12 repelling beads joined by 11 springs into a tree

Classical beads a to l move in three dimensions. Each of the springs ab, bc, cd, ck, de, dg, dh, di, dj, ef, kl has the energy r²/2, and each of the 66 pairs of beads adds 1/r, r being their distance. Springs can cross. Enclose the lowest energy E₀.

Bounds are rounded outwards (lower ones down, upper ones up), the best c down, and energies in other dimensions up. Unless stated otherwise, gaps come from the printed bounds.

For any w > 0, 1/r ≥ m(w) − wr²/2 with m = (3/2)w^(1/3), and equality at w = 1/r³. Giving each pair a weight w leaves Σ m(w) plus a quadratic form in the positions, with the matrix Ω = L − L(w), where L is the springs' graph Laplacian and L(w) that of the weights. So Ω ⪰ 0 proves E₀ ≥ Σ m(w).

Equal weights. The degrees are 1, 2, 3, 6, 2, 1, 1, 1, 1, 1, 2, 1, and det(λ − L) = λ(λ − 1)³(λ² − 3λ + 1)(λ⁶ − 16λ⁵ + 90λ⁴ − 223λ³ + 244λ² − 100λ + 12). Its lowest nonzero root, 0.20445, must cover the eigenvalue 12w of L(w), so w = 0.01703 (rounded down) and E₀ ≥ 25.47.

Paths. There are 11, 21, 19, 13, 2 pairs at graph distances D = 1, 2, 3, 4, 5. Try w = c/D³. By Cauchy–Schwarz a pair's r² is at most D times the sum of r² along a shortest path, so it loads each spring there by c/D², shared equally among such paths. The loads, divided by c, are
cd: 1 + 7/4 + 13/9 + 12/16 + 2/25 = 5.0244
de: 1 + 6/4 + 7/9 + 4/16 + 2/25 = 3.6078
bc ck: 1 + 3/4 + 8/9 + 7/16 + 1/25 = 3.1164
dg dh di dj: 1 + 5/4 + 3/9 + 2/16 = 2.7083
ef: 1 + 1/4 + 5/9 + 2/16 + 2/25 = 2.0106
ab kl: 1 + 1/4 + 2/9 + 6/16 + 1/25 = 1.8872
Loads up to 1 keep Ω ⪰ 0, so c ≈ 0.1990. The unrounded c gives m ≈ 0.8758, 0.4379, 0.2919, 0.2189, 0.1752 and E₀ ≥ 27.57. Testing Ω directly allows c = 0.3201, for 32.30.

Free weights. E is convex in the Gram matrix of the beads, so its minimum in 11 dimensions is easy to find, and its unrounded distances give the best w, here rounded down.
pairs | D | r | w | m | r in 3D
ab kl | 1 | 1.204 | 0.573 | 1.2459 | 1.20
bc ck | 1 | 1.514 | 0.288 | 0.9906 | 1.52
cd | 1 | 2.084 | 0.11 | 0.7187 | 2.13
de | 1 | 1.716 | 0.197 | 0.8728 | 1.77
dg dh di dj | 1 | 1.395 | 0.368 | 1.0749 | 1.37
ef | 1 | 1.234 | 0.532 | 1.2154 | 1.24
ac cl | 2 | 2.717 | 0.0498 | 0.5519 | 2.72
bd dk | 2 | 3.306 | 0.0276 | 0.4533 | 3.36
bk | 2 | 2.218 | 0.0916 | 0.6762 | 2.18
ce | 2 | 3.385 | 0.0257 | 0.4427 | 3.90
cg ch ci cj | 2 | 2.775 | 0.0467 | 0.5402 | 2.64
df | 2 | 2.949 | 0.0389 | 0.5082 | 3.01
eg eh ei ej | 2 | 2.312 | 0.0808 | 0.6485 | 2.14
gh gi gj hi hj ij | 2 | 2.108 | 0.106 | 0.7099 | 1.91–2.73
ad dl | 3 | 4.421 | 0.0115 | 0.3386 | 4.48
ak bl | 3 | 3.189 | 0.0308 | 0.4702 | 3.14
be ek | 3 | 4.488 | 0.011 | 0.3336 | 5.07
bg bh bi bj gk hk ik jk | 3 | 3.870 | 0.0172 | 0.3872 | 3.45–4.01
cf | 3 | 4.518 | 0.0108 | 0.3316 | 5.14
fg fh fi fj | 3 | 3.371 | 0.0261 | 0.4449 | 3.19
ae el | 4 | 5.522 | 0.00594 | 0.2717 | 6.13
ag ah ai aj gl hl il jl | 4 | 4.914 | 0.00842 | 0.3052 | 4.40–5.17
al | 4 | 3.932 | 0.0164 | 0.3811 | 3.86
bf fk | 4 | 5.540 | 0.00588 | 0.2707 | 6.29
af fl | 5 | 6.509 | 0.00362 | 0.2303 | 7.32
Ω has the diagonal 0.275, 0.903, 1.991, 4.104, 0.888, 0.295, 0.109, 0.109, 0.109, 0.109, 0.903, 0.275, and exact elimination finds only the positive pivots 0.275, 0.241, 0.310, 2.17, 0.694, 0.0007, 0.003, 0.002, 0.002, 0.002, 0.006. So E₀ ≥ 36.09. Weights of 14 digits (0.01 s) give 36.11, and with the best of 150 descents in 3D,
36.11 ≤ E₀ ≤ 36.37.

Relative to the upper bound, the gap is 30% with equal weights, 24% with paths, 11% with the best c and 0.71% with free weights. The relaxed optimum spans 6 dimensions (numerically), with Σx² = 48.8, 10.2, 6.50, 2.22, 2.22, 2.22 along its principal axes. The trial has Σx² = 59.2, 13.5, 3.82. Of the gap, from unrounded values, 0.3% is the quadratic form Ω, and the tangents lose 99.7%, led by the rows of gh (52.0%), bg (8.8%) and ag (7.3%). The best energies found in 1D (44.83) and in 2D (37.18) obey the same bound.